29 free fermions in a polyomino of 14 squares

· A B C D E
F G H I J K
L M N · · ·

A to N are unit squares. Spinless fermions fill the lowest 29 levels λₙ of the continuum −∇² in their union, which has hard walls. Bound each level and the total energy. Which level is sin πx sin πy?

Bounds are rounded outwards (lower ones down, upper ones up). Gaps and percentages come from the printed bounds.

With area 14, the Li–Yau bound on the sum is 2π×29²/14 ≥ 377.4. Cutting the region into rectangles, and freeing each side that isn't entirely wall, lowers every level. A rectangle's levels are π² times the sum of (half-waves/length)² along x and y:

piece | size | hard on | levels/π²
ABGHMN | 2×3 | bottom, top | 0 + (1/3)² = 1/9; (1/2)² + (1/3)² = 13/36; 0 + (2/3)² = 4/9; (1/2)² + (2/3)² = 25/36; 0 + 1 = 1; 1 + (1/3)² = 10/9; (1/2)² + 1 = 5/4; 1 + (2/3)² = 13/9; 0 + (4/3)² = 16/9; 1 + 1 = 2; (1/2)² + (4/3)² = 73/36; (3/2)² + (1/3)² = 85/36; (3/2)² + (2/3)² = 97/36; 0 + (5/3)² = 25/9; 1 + (4/3)² = 25/9; too high: (1/2)² + (5/3)² = 109/36
CDEIJK | 3×2 | right, bottom, top | (1/6)² + (1/2)² = 5/18; (1/2)² + (1/2)² = 1/2; (5/6)² + (1/2)² = 17/18; (1/6)² + 1 = 37/36; (1/2)² + 1 = 5/4; (7/6)² + (1/2)² = 29/18; (5/6)² + 1 = 61/36; (1/6)² + (3/2)² = 41/18; (7/6)² + 1 = 85/36; (1/2)² + (3/2)² = 5/2; (3/2)² + (1/2)² = 5/2; too high: (5/6)² + (3/2)² = 53/18
FL | 1×2 | left, bottom, top | (1/2)² + (1/2)² = 1/2; (1/2)² + 1 = 5/4; (1/2)² + (3/2)² = 5/2; (3/2)² + (1/2)² = 5/2; too high: (3/2)² + 1 = 13/4

Hard partitions raise every level:

piece | size | levels/π²
ABCDEGHIJK | 5×2 | (1/5)² + (1/2)² = 29/100; (2/5)² + (1/2)² = 41/100; (3/5)² + (1/2)² = 61/100; (4/5)² + (1/2)² = 89/100; (1/5)² + 1 = 26/25; (2/5)² + 1 = 29/25; 1 + (1/2)² = 5/4; (3/5)² + 1 = 34/25; (4/5)² + 1 = 41/25; (6/5)² + (1/2)² = 169/100; 1 + 1 = 2; (7/5)² + (1/2)² = 221/100; (1/5)² + (3/2)² = 229/100; (2/5)² + (3/2)² = 241/100; (6/5)² + 1 = 61/25; (3/5)² + (3/2)² = 261/100; (8/5)² + (1/2)² = 281/100; (4/5)² + (3/2)² = 289/100; (7/5)² + 1 = 74/25; 1 + (3/2)² = 13/4; (9/5)² + (1/2)² = 349/100; (8/5)² + 1 = 89/25; (6/5)² + (3/2)² = 369/100; too high: (1/5)² + 2² = 101/25
FL | 1×2 | 1 + (1/2)² = 5/4; 1 + 1 = 2; 1 + (3/2)² = 13/4; too high: 2² + (1/2)² = 17/4
MN | 2×1 | (1/2)² + 1 = 5/4; 1 + 1 = 2; (3/2)² + 1 = 13/4; too high: (1/2)² + 2² = 17/4

Crouzeix–Raviart levels μₙ on triangles of diameter at most h give 1/λₙ ≤ 1/μₙ + (0.1893h)² (Liu). This proves λ₃₂ ≥ 35.7, which lets the Lehmann–Goerisch method turn 31 piecewise polynomial Ritz functions into lower bounds. Level by level, there are four lower bounds and two upper ones:

n | ≥ cut | ≥ enclosing 6×3 box | ≥ Liu | ≥ Lehmann | ≤ Ritz | ≤ partitioned
1 | 1.09 | 1.37 | 2.20 | 2.21127 | 2.21129 | 2.87
2 | 2.74 | 2.19 | 3.25 | 3.26049 | 3.26050 | 4.05
3 | 3.56 | 3.56 | 4.53 | 4.54431 | 4.54432 | 6.03
4 | 4.38 | 4.66 | 6.18 | 6.19798 | 6.19799 | 8.79
5 | 4.93 | 5.48 | 6.88 | 6.92218 | 6.92219 | 10.27
6 | 4.93 | 5.48 | 8.56 | 8.59778 | 8.59779 | 11.45
7 | 6.85 | 6.85 | 10.12 | 10.18005 | 10.18007 | 12.34
8 | 9.32 | 7.95 | 10.99 | 11.05383 | 11.05385 | 12.34
9 | 9.86 | 8.77 | 11.42 | 11.48825 | 11.48826 | 12.34
10 | 10.14 | 10.14 | 12.81 | 12.88457 | 12.88458 | 13.43
11 | 10.96 | 10.96 | 13.06 | 13.13803 | 13.13805 | 16.19
12 | 12.33 | 10.96 | 14.25 | 14.33653 | 14.33654 | 16.68
13 | 12.33 | 11.24 | 15.94 | 16.05892 | 16.05895 | 19.74
14 | 12.33 | 12.33 | 17.17 | 17.28793 | 17.28796 | 19.74
15 | 14.25 | 14.25 | 18.97 | 19.15624 | 19.15628 | 19.74
16 | 15.90 | 14.25 | 19.45 | 19.63895 | 19.63899 | 21.82
17 | 16.72 | 14.53 | 19.60 | 19.73920 | 19.73921 | 22.61
18 | 17.54 | 16.72 | 21.92 | 22.13939 | 22.13946 | 23.79
19 | 19.73 | 17.82 | 22.40 | 22.64658 | 22.64664 | 24.09
20 | 20.01 | 17.82 | 23.18 | 23.40808 | 23.40819 | 25.76
21 | 22.48 | 18.64 | 23.93 | 24.17491 | 24.17507 | 27.74
22 | 23.30 | 18.64 | 25.20 | 25.49962 | 25.49983 | 28.53
23 | 23.30 | 19.73 | 26.32 | 26.61618 | 26.61648 | 29.22
24 | 24.67 | 20.01 | 27.52 | 27.83477 | 27.83528 | 32.08
25 | 24.67 | 21.93 | 28.08 | 28.40335 | 28.40392 | 32.08
26 | 24.67 | 21.93 | 28.92 | 29.30564 | 29.30619 | 32.08
27 | 24.67 | 23.30 | 28.99 | 29.36619 | 29.36670 | 34.45
28 | 26.59 | 23.30 | 30.43 | 30.79161 | 30.79312 | 35.14
29 | 27.41 | 24.39 | 32.22 | 32.62815 | 32.63117 | 36.42

Below, bracketing sums the cut and partitioned columns, and the finer Liu row and the last row sum theirs. The other rows are separate runs. Rows with a polynomial degree use Lehmann–Goerisch and Ritz, on meshes that are plain or graded towards the re-entrant corners. Liu's totals are compared with the last upper bound.

method | size | total ≥ | total ≤ | gap/upper | time
bracketing | 3 and 3 pieces | 431 | 592 | 27% | –
Liu, h = 0.35 | 636 edges | 452.4 | – | 13% | 90 ms
Liu, h = 0.088 | 10608 edges | 514.4 | – | 0.99% | 2.1 s
degree 2 | 189 functions | no bound, as Ritz value 31 is 37.57 | 543.6 | – | 10 ms
degree 3 | 451 functions | 510 | 521 | 2.1% | 40 ms
degree 3, graded | 655 functions | 512.3 | 520.7 | 1.6% | 90 ms
degree 5, graded | 2471 functions | 519.5109 | 519.5189 | 0.0015% | 0.3 s

The function sin πx sin πy vanishes on every grid line, so 2π² = 19.739… is an exact level. Only the enclosure of λ₁₇ contains it, so it is that level, and simple. It has 14 nodal domains, where Courant's theorem allows 17.